A strict-correlation bound on the ground state of three electrons hopping on 8 sites of a square lattice

A finite lattice model has three spin-½ electrons, at most two per site. The sites are A (0,0), B (1,0), C (0,1), D (1,1), E (2,1), F (0,2), G (1,2), H (2,2):

  A B
  C D E
  F G H

The softened Coulomb pair energy 200/√(r² + 1) is rounded to w = 141, 115, 89, 82, 67 at squared distances r² = 1, 2, 4, 5, 8. A pair on one site has w = 200. With n_i counting the particles on site i, the Hamiltonian is Ĥ = T + W, where W is the total repulsion and T hops with amplitude −t = −50 along the bonds AB, AC, BD, CD, CF, DE, DG, EH, FG, GH. E₀ is its lowest eigenvalue.

Bounds are rounded outwards (lower ones down, upper ones up). Gaps come from the printed numbers.

The pair energies are
    A   B   C   D   E   F   G   H
A 200 141 141 115  82  89  82  67
B     200 115 141 115  82  89  82
C         200 141  89 141 115  82
D             200 141 115 141 115
E                 200  82 115 141
F                     200 141  89
G                         200 141
H                             200

Upper bounds. Without hopping, the best configuration (list of occupied sites) is AFH, with repulsion 89 + 67 + 89 = 245, so E₀ ≤ 245. A trial vector from diagonalizing 224 states of least |S_z| gives E₀ ≤ 0.14, with ⟨n⟩ = A 0.51, B 0.31, C 0.38, D 0.33, E 0.31, F 0.27, G 0.38, H 0.51. Gaps are relative to the 244.86 that hopping gains.

Lower bounds. For any potential u, Ĥ = (T + Σ u_i n_i) + (W − Σ u_i n_i). The first part describes free fermions, and is at least the sum of its lowest filled levels, which are rounded down here. The second is classical, and is at least its minimum over the 112 configurations.
1. Take u = 0. The filled levels sum to −2·133.82 − 70.72 = −338.36. The classical minimum is 245, at AFH. So E₀ ≥ −93.36 (gap 38%).
2. Take the mean field of the trial occupations, Σ_{j≠i} w_ij ⟨n_j⟩ + 100⟨n_i⟩, rounded and shifted: u = (0, 26, 42, 75, 26, 13, 42, 0). The filled levels sum to −2·98.60 − 56.00 = −253.20. The classical minimum is 319 − 110 = 209, at BCG (tied with CEG). So E₀ ≥ −44.20 (gap 18%).
3. Maximize over u, which is Kohn–Sham theory with the strictly correlated functional, and round: u = (0, 15, 40, 73, 15, 14, 40, 0). The filled levels sum to −2·101.50 − 59.03 = −262.03. The classical minimum is 297 − 73 = 224, at ADH (tied with AEF, AEG, BCG, BCH, BFH and CEG). So E₀ ≥ −38.03 (gap 16%).

Before u is rounded, mixtures of the free ground states and of the classical minima share one density, A 0.53, B 0.34, C 0.36, D 0.32, E 0.34, F 0.22, G 0.36, H 0.53 (uncertified). The determinant of the filled levels is itself a trial state, with energy at most 10.2. The gap of 38.17 has two sources: the trial vector lies 7.64 above step 3's sum of levels and 30.53 above its classical minimum. Eight of the vector's likeliest configurations are
configuration | repulsion W | Σu | W − Σu above its minimum | probability
ADH | 115 + 67 + 115 = 297 | 73 | 0 | 0.047
AFH | 89 + 67 + 89 = 245 | 14 | 7 | 0.042
ACH | 141 + 67 + 82 = 290 | 40 | 26 | 0.040
AGH | 82 + 67 + 141 = 290 | 40 | 26 | 0.040
AEG | 82 + 82 + 115 = 279 | 55 | 0 | 0.036
BCH | 115 + 82 + 82 = 279 | 55 | 0 | 0.036
ADG | 115 + 82 + 141 = 338 | 113 | 1 | 0.032
CDH | 141 + 82 + 115 = 338 | 113 | 1 | 0.032

Changing the hopping, with u optimized anew and each gap relative to that hopping's gain:
t | E₀ ≥, with u = 0 | E₀ ≥, best u | E₀ ≤ | gap
3 | 224.6 | 240.72 | 242.40 | 65%
8 | 190.8 | 221.03 | 230.82 | 69%
30 | 41.9 | 90.64 | 125.25 | 29%
50 | −93.4 | −38.03 | 0.14 | 16%
80 | −296.4 | −236.81 | −196.63 | 9.1%
300 | −1785.1 | −1719.18 | −1676.98 | 2.2%